Sharing out the kinetic energy in H₄³⁺ as a trigonal pyramid

Nuclei 1–3 (charge 1) are at height z = 0, 2.4 from the z axis, at azimuths 0°, 120° and 240°; nucleus 4 (charge 1) is at (0,0,4). They are held fixed. An electron in ℝ³, at distances r₁, …, r₄ from them, has H = −½Δ − 1/r₁ − 1/r₂ − 1/r₃ − 1/r₄ in atomic units. How well do fragments of fewer than 4 nuclei bound its ground energy E from below?

Bounds are rounded outwards (lower ones down, upper ones up). Gaps, and the percentages of them closed, come from the printed bounds.

The point group C₃v makes the sites within {1–3} equivalent. The distances are
site | to 1 | to 2 | to 3 | to 4
1 | 0 | 4.16 | 4.16 | 4.66
4 | 4.66 | 4.66 | 4.66 | 0

If H is an average of Hamiltonians with charges on fewer sites, E is at least the average of their ground energies, since H's ground state is a trial state for each of these fragments. If each fragment's weight is shared among its images under C₃v, it's enough to match the total charges 3 on {1–3} and 1 on {4}. Single atoms do best with charge 4 each and the weights 3/4 and 1/4, which gives E ≥ −8. For more sites, a search with linear programs picks weights, and charges in steps of 0.25. Pairs are certified in spheroidal coordinates, larger fragments by Birman–Schwinger.

With all pairs:
−½Δ − 2/r₁ − 2/r₂ (sites 4.16 apart) ≥ −2.490, weight 1/2
−½Δ − 2/r₁ − 2/r₄ (sites 4.66 apart) ≥ −2.433, weight 1/2
The charges add up: (1/2)(4) + (1/2)(2) = 3 on {1–3}; (1/2)(2) = 1 on {4}. So E ≥ −(1/2)(2.490) − (1/2)(2.433) ≥ −2.462.

With triples:
−½Δ − 1.5/r₁ − 1.5/r₂ − 1.5/r₃ (sites 4.16, 4.16, 4.16 apart) ≥ −1.907, weight 2/9
−½Δ − 1.25/r₁ − 1.25/r₂ − 1.25/r₄ (sites 4.16, 4.66, 4.66 apart) ≥ −1.406, weight 2/3
−½Δ − 1.5/r₁ − 1.5/r₂ − 1.5/r₄ ≥ −1.850, weight 1/9
The charges add up: (2/9)(4.5) + (2/3)(2.5) + (1/9)(3) = 3 on {1–3}; (2/3)(1.25) + (1/9)(1.5) = 1 on {4}. So E ≥ −(2/9)(1.907) − (2/3)(1.406) − (1/9)(1.850) ≥ −1.567.

All 4 nuclei together, with 16 Sturmian shells each, give −1.3143 ≤ E ≤ −1.3104 in 2.1 s. Gaps are measured from −1.3104.
fragments | site sets tried | lower | gap/(−E) | previous gap closed | time
atoms | 2 | −8 | 511% | – | –
all pairs | 2 | −2.462 | 88% | 83% | 90 ms
triples | 2 | −1.567 | 20% | 78% | 11 s

By weight, the chosen pairs are 4.41 apart, against 4.41 over all 6 pairs. Searching again without one pair and its equivalents takes −2.462 to −4.715 for {1,2} and −3.488 for {1,4}. The pair bound lets each fragment choose its own state, with these uncertified moments:
state | ⟨−½Δ⟩ | ⟨1/r⟩ at 1–3 | ⟨1/r⟩ at 4
{1,2}, charges 2, 2 | 1.96 | 1.11 | –
{1,4}, charges 2, 2 | 1.98 | 1.10 | 1.10
all 4 | 0.35 | 0.454 | 0.299
On average they pay 1.97 of kinetic energy for 4.43 of attraction, where the real state pays 0.35 for 1.7.

The nuclei repel by at least 1.364, so the −1.567 from triples, unlike the atoms' bound, puts this geometry above −0.5, the energy of hydrogen and 3 distant bare nuclei.